Delsarte–Yudin bounds for 32 axes on ℝP³ with the flat-topped repulsion exp(−(r/0.7)³)

N = 32 undirected axes in ℝ⁴ act as classical particles. Two at an angle θ have the distance r = sin θ. (As unit quaternions they are orientations of a rigid body, and θ is half the rotation angle.) The energy E sums exp(−(r/0.7)³) over all 496 pairs, and E₀ is its minimum. Particles may coincide.

Bounds are rounded outwards (lower ones down, upper ones up). Gaps and the slack on the trial come from the printed bounds, and shares of the slack are rounded so that they add up.

Write exp(−(r/0.7)³) as f(t), with t = cos²θ. The zonal polynomials of ℝP³ are P₁ = (4t − 1)/3, P₂ = (16t² − 12t + 1)/5, P₃ = (64t³ − 80t² + 24t − 1)/7, P₄ = (256t⁴ − 448t³ + 240t² − 40t + 1)/9, P₅ = (1024t⁵ − 2304t⁴ + 1792t³ − 560t² + 60t − 1)/11, … By the addition theorem, each structure factor S_k = 1 + (1/16) Σ_pairs P_k(t) is a sum of squares. For h = Σ c_k P_k,
E = 512 c₀ − 16 h(1) + Σ_pairs (f − h) + 16 Σ_(k≥1) c_k S_k,
so E₀ ≥ 512 c₀ − 16 h(1) if h ≤ f and c₁, c₂, … ≥ 0. Numerically f = 0.208 + 0.623 P₁ + 0.275 P₂ − 0.0248 P₃ − 0.0525 P₄ − 0.0190 P₅ − 0.00445 P₆ + … The negative P₃ term rules out h = f.

Linear programs find h, and interval arithmetic proves h ≤ f. The dual optimum (uncertified) gives a particle w partners at each contact point t, and its first negative S_k shows the least degree worth trying next.
degree | t (w) with w ≥ 0.01 | f(t) | lower bound | next S_k ≤ −0.002 (k ≤ 20) | seconds
1 | 0.226 (31) | 0.137 | 68.0 | S₂ = −4.5 | 0.04
2 | 0 (8.4), 0.257 (20.9), 1 (1.6) | 0.054, 0.155, 1 | 84.977 | S₅ = −0.16 | 0.02
5 | 0 (8), 0.25 (21.3), 1 (1.7) | 0.054, 0.151, 1 | 84.980 | – | 0.06

The best of 300 descents puts the particles on 11 sites, to within r = 0.02: 10 sites holding 3 and 1 site holding 2. Pairs of sites lie at t = 0 (×4), 0.108 (×12), 1/9 (×6), 0.117 (×3), 0.224 (×24), 0.329 (×6). Its S_k start 0.00030, 0.00014, 6.3, 1.5, 2.6, 3.9. Its verified energy gives 84.980 ≤ E₀ ≤ 85.318. Random positions average 103.02, so the correlation energy (the amount that the upper bound saves) is 17.70. Relative to the correlation energy, the gap is 98% at degree 1, 1.9% at 2 and 1.9% at 5.

A short certificate is exactly
h = 0.19721 + 0.5692 P₁ + 0.2335 P₂,
with h ≤ f proved on 19 subintervals. It has h(1) = 0.99991 against f(1) = 1, so E₀ ≥ 84.972. Its slack on the trial is 0.346. From unrounded values, the S_k supply 0.9% of that. The table shares out the rest, assigning the trial's pairs to the nearest local minimum of f − h.
t | P₁, P₂ | f | h | pairs | share of slack
0 | −0.333, 0.2 | 0.05418 | 0.05418 | 213 | 77.7%
0.257 | 0.009, −0.205 | 0.15456 | 0.15455 | 252 | 20.6%
1 | 1, 1 | 1.00000 | 0.99991 | 31 | 0.8%

The same h gives E₀ ≥ 0.098605N² − 0.499955N for every N.
N | lower | trial's sites × occupancy | upper
30 | 73.745 | 3×3 + 10×2 + 1×1 | 74.411
31 | 79.260 | 3×3 + 11×2 | 79.974
32 | 84.972 | 10×3 + 1×2 | 85.318
33 | 90.882 | 7×3 + 6×2 | 91.547
34 | 96.988 | 10×3 + 2×2 | 97.413

Must particles come close? If all pairs have r ≥ r₀, h ≤ f is only needed there, and degree 20 gives E ≥ 84.997 for r₀ = 0.02, E ≥ 85.087 for r₀ = 0.05 and E ≥ 85.393 for r₀ = 0.1. The last exceeds the upper bound, so every ground state has a pair with r < 0.1.